Magnetization steps of spins 1/2 on a polyhedron of 1 triangle, 6 quadrilaterals and 3 pentagons

All 13 sites have spin s = 1/2. H = Σ J Sᵢ·Sⱼ over 21 bonds:
J = 1 on the path 1–2–…–13, 1–8, 1–10, 2–13, 3–7, 4–12, 5–11, 6–9, 9–11, 10–13
Bound the lowest energy E(S) of each total spin. With M the total Sᶻ, which M are provably the ground state's in H − hM?

Bounds on E(S) are rounded outwards (lower ones down, upper ones up), and the largest ε is rounded up. Gaps, steps and percentages come from the printed numbers.

The polarized state has E(13/2) = 21×0.25 = 5.25. A magnon Σ uᵢS⁻ᵢ lowers this by ε if εuᵢ = Σⱼ J sⱼ(uᵢ − uⱼ). Here Σⱼ J sⱼ is 1.5 on {1…8,12,13} and 2 on {9,10,11}, which leads to ε(ε − 2)³(ε³ − 5ε² + (27/4)ε − 5/2)²(ε³ − 5ε² + (15/2)ε − 13/4) = 0. The largest ε is the top root of ε³ − 5ε² + (27/4)ε − 5/2, just under 3.0625 (2-fold). Magnons are bosons whose hard cores and SᶻSᶻ repulsion (J > 0) only raise the energy, so E(13/2 − k) ≥ 5.25 − 3.0625k, and ε is the saturation field.

For S = 7/2, split H − 3M into solvable pieces, whose minima add up to a lower bound. S(A) sums the spins on the sites A, and a ⊗ b → c gives the sizes of two spins and of their sum. M′ is a piece's own M:
  S₁·S₈ − M′ is least at 1/2 ⊗ 1/2 → 0: −0.75 − 1×0 = −0.75; likewise S₅·S₆ and S₁₂·S₁₃
  S₂·S₃ − M′ is least at 1/2 ⊗ 1/2 → 0: −0.75 − 1×0 = −0.75; likewise S₃·S₄ and S₃·S₇
  0.5 S(9,10,11)² − M′ is least at spin 1/2: 0.5×0.75 − 1×(1/2) = −0.125
  S(1,13)·S(2,10) − 2M′ is least at 1 ⊗ 1 → 1: −1 − 2×1 = −3; likewise S(4,11)·S(5,12) and S(6,8)·S(7,9)
The pieces' fields total 2 + 1 = 3 on 1, 2, 4…13; 3×1 = 3 on 3. Subtract the squares' s(s+1) terms, 1.125. The sum is −3×0.75 − 3×0.75 − 0.125 − 3×3 − 1.125 = −14.75, so at M = S, E(S) ≥ −14.75 + 3S.

A moment bound minimizes ⟨H⟩ requiring only ⟨O†O⟩ ≥ 0 for spin polynomials O of a given degree (at degree 3, scalars and vectors on connected sites), and that S² acts as S(S+1) in the moments used. From degree 2 it also uses two facts about a sector's lowest state: ⟨[H, Sᵢ·Sⱼ×Sₖ]⟩ = 0, and ⟨[O, [H, O]]⟩ ≥ 0 for O = Σ c Sᵢ·Sⱼ. At S = 7/2 the sizes are 17 (<0.1 s), 397 (0.4 s) and 1581 (3 s) moments. Certified bounds on E(S), with the pieces retuned for each S:
S | multiplets | magnons ≥ | pieces ≥ | degree 1 ≥ | degree 2 ≥ | degree 3 ≥ | trial ≤
11/2 | 12 | 2.187 | 2.000 | −4.667 | 2.161 | 2.187 | 2.188
9/2 | 65 | −0.875 | −1.250 | −7.085 | −0.735 | −0.578 | −0.481
7/2 | 208 | −3.938 | −4.250 | −9.062 | −3.186 | −3.016 | −2.813
5/2 | 429 | −7.000 | −6.695 | −10.599 | −5.079 | −4.933 | −4.520
3/2 | 572 | −10.063 | −8.188 | −11.696 | −6.403 | −6.258 | −5.995
1/2 | 429 | −13.125 | −8.500 | −12.354 | −7.093 | −6.996 | −6.965

Relative to the spectrum's width, about 5.25 + 6.965 = 12.215, the worst gaps to the trial energies are 50% for magnons (at S = 1/2), 18% for pieces (at S = 3/2), 56% for degree 1 (at S = 11/2), 4.6% for degree 2 (at S = 5/2) and 3.4% for degree 3 (at S = 5/2).

M = S is lowest wherever its trial energy − hS is below the lower bound − hS′ of every other spin S′. That proves these steps below saturation:
  M = 1/2 between h = 0 and −6.258 + 6.965 = 0.707
  M = 3/2 between h = −5.995 + 6.996 = 1.001 and −4.933 + 5.995 = 1.062
  M = 7/2 between h = −2.813 + 4.933 = 2.12 and −0.578 + 2.813 = 2.235
  M = 9/2 between h = −0.481 + 3.016 = 2.535 and 2.187 + 0.481 = 2.668
  M = 11/2 between h = 2.188 + 0.578 = 2.766 and 5.25 − 2.188 = 3.062
The widest of these, at 1/13 of the full M, spans 23% of the saturation field. The table leaves M = 5/2 undecided.